The one-dimensional exponential model of He–H–H

Four electrons on a continuous line repel by w(r) = exp(−r/2), in atomic units. Fixed nuclei of charges 2, 1 and 1 at x = −2, 0.5 and 2 attract each with v(x) = −2 exp(−|x + 2|/2) − exp(−|x − 0.5|/2) − exp(−|x − 2|/2). E is the lowest singlet, and E′ the lowest triplet. Nuclear repulsion is not included.

Bounds, including those on v, orbital energies and Onsager's cost, are rounded outwards (lower ones down, upper ones up). Gaps and the percentage recovered come from the printed numbers.

Cutting the line at ±17 with Neumann conditions can only lower E, and v ≥ −0.002 outside. With one, two, three or four electrons out there, their repulsion dropped and the rest bounded as below, the energy is at least −4.058 − 0.002 = −4.060, −3.227 − 2 × 0.002 = −3.231, −1.859 − 3 × 0.002 = −1.865 or −4 × 0.002 = −0.008. So a lower bound for |x| < 17 holds on the whole line, up to −4.060.

At the nuclei, v(−2) = −2 − exp(−1.25) − exp(−2) = −2.422, v(0.5) = −2 exp(−1.25) − 1 − exp(−0.75) = −2.045 and v(2) = −2 exp(−2) − exp(−0.75) − 1 = −1.743. Inside the cuts, orbitals 1 to 5 have energies of at least −1.859, −1.525, −1.036, −0.651, −0.359. Dropping w gives E ≥ −2 × 1.859 − 2 × 1.525 = −6.768.

Onsager: w is positive definite, so the four electrons with countercharges 1.4, 0.9 and 0.8 at −2, 0.5 and 2 have energy ≥ 0, self-terms included. In place of their repulsion, v becomes −0.6 exp(−|x + 2|/2) − 0.1 exp(−|x − 0.5|/2) − 0.2 exp(−|x − 2|/2), at a cost of ½(4 + 1.4² + 0.9² + 0.8²)w(0) + 0.72w(1.5) + 1.26w(2.5) + 1.12w(4) ≤ 4.558. The new levels inside the cuts give E ≥ −2 × 0.388 − 2 × 0.180 − 4.558 = −5.694, recovering 47% of w's effect (about 2.27).

A preliminary trial state gives E ≤ −4.5. Bazley's inequality w ≥ P[P(w + c)⁻¹P]⁻¹P − c holds for any projection P and shift c > 0. If P keeps the orbital products with energy under the cutoff −4.5 + 6c, all others stay at or above −4.5, and a finite matrix gives the bound. Projected singly, the pairs in the orbitals (1,1,2,2), even or odd under exchange, would trade means for harmonic means:
pair | number | ⟨w⟩ | 1/⟨1/(w + 0.05)⟩ − 0.05
(1,1) even | 1 | 0.575 | 0.464
(1,2) odd | 3 | 0.439 − 0.139 ≈ 0.300 | 0.240
(1,2) even | 1 | 0.439 + 0.139 ≈ 0.578 | 0.447
(2,2) even | 1 | 0.470 | 0.297
First order is about −6.768 + 0.575 + 3 × 0.300 + 0.578 + 0.470 ≈ −4.245. The cutoff −4.2 keeps 86 singlets and gives −4.529. The best trial state's main configurations in the first eight orbitals have these uncertified weights.
orbitals | energy | in that matrix's lowest state | in the best trial state
(1,1,2,2) | −2 × 1.859 − 2 × 1.525 = −6.768 | 0.7087 | 0.7018
(1,1,2,4) | −2 × 1.859 − 1.525 − 0.651 = −5.894 | 0.1086 | 0.1138
(1,2,2,3) | −1.859 − 2 × 1.525 − 1.036 = −5.945 | 0.0994 | 0.0950
(1,1,2,3) | −2 × 1.859 − 1.525 − 1.036 = −6.279 | 0.0563 | 0.0562
(1,1,3,3) | −2 × 1.859 − 2 × 1.036 = −5.790 | 0.0043 | 0.0052
(1,2,2,5) | −1.859 − 2 × 1.525 − 0.359 = −5.268 | 0.0038 | 0.0046
(1,2,3,4) | −1.859 − 1.525 − 1.036 − 0.651 = −5.071 | 0.0040 | 0.0043
all others | – | 0.0149 | 0.0191

Rayleigh–Ritz with walls at ±17 gives upper bounds, and gaps are relative to w's effect, 2.27.
c | cutoff | Neumann states | lower | upper | gap | time
0.05 | −4.2 | 86 | −4.529 | −4.498 | 1.4% | 80 ms
0.15 | −3.6 | 209 | −4.517 | −4.501 | 0.70% | 0.11 s
0.3 | −2.7 | 702 | −4.5097 | −4.5023 | 0.33% | 0.35 s
With fewer states, Neumann cuts at ±4 give −4.628 inside but only −5.033 outside, and walls there give −4.340. Neumann cuts at ±7 give −4.511 inside and −4.256 outside, and walls there give −4.501. Altogether −4.5097 ≤ E ≤ −4.5023.

The same method encloses the other state.
state | bound without w (inside the cuts) | main orbitals and weight | lower | upper | minus E
lowest triplet | −6.279 | (1,1,2,3), 62% | −4.2383 | −4.2319 | [0.2640, 0.2778]

Moving the three nuclei gives:
spacings | nuclear repulsion | that plus E | E′ − E
1.5, 0.5 | w(0.5) + 2w(1.5) + 2w(2) = 2.4593 | [−2.8287, −2.8192] | [0.2535, 0.2770]
2, 1 | w(1) + 2w(2) + 2w(3) = 1.7885 | [−3.0984, −3.0900] | [0.2845, 0.3049]
2.5, 1.5 | w(1.5) + 2w(2.5) + 2w(4) = 1.31605 | [−3.1937, −3.1862] | [0.2640, 0.2778]
3, 2 | w(2) + 2w(3) + 2w(5) = 0.9783 | [−3.214, −3.202] | [0.195, 0.219]
4, 3 | w(3) + 2w(4) + 2w(7) = 0.5542 | [−3.179, −3.168] | [0.066, 0.094]
So along this path the total has a local minimum between (2.5, 1.5) and (4, 3).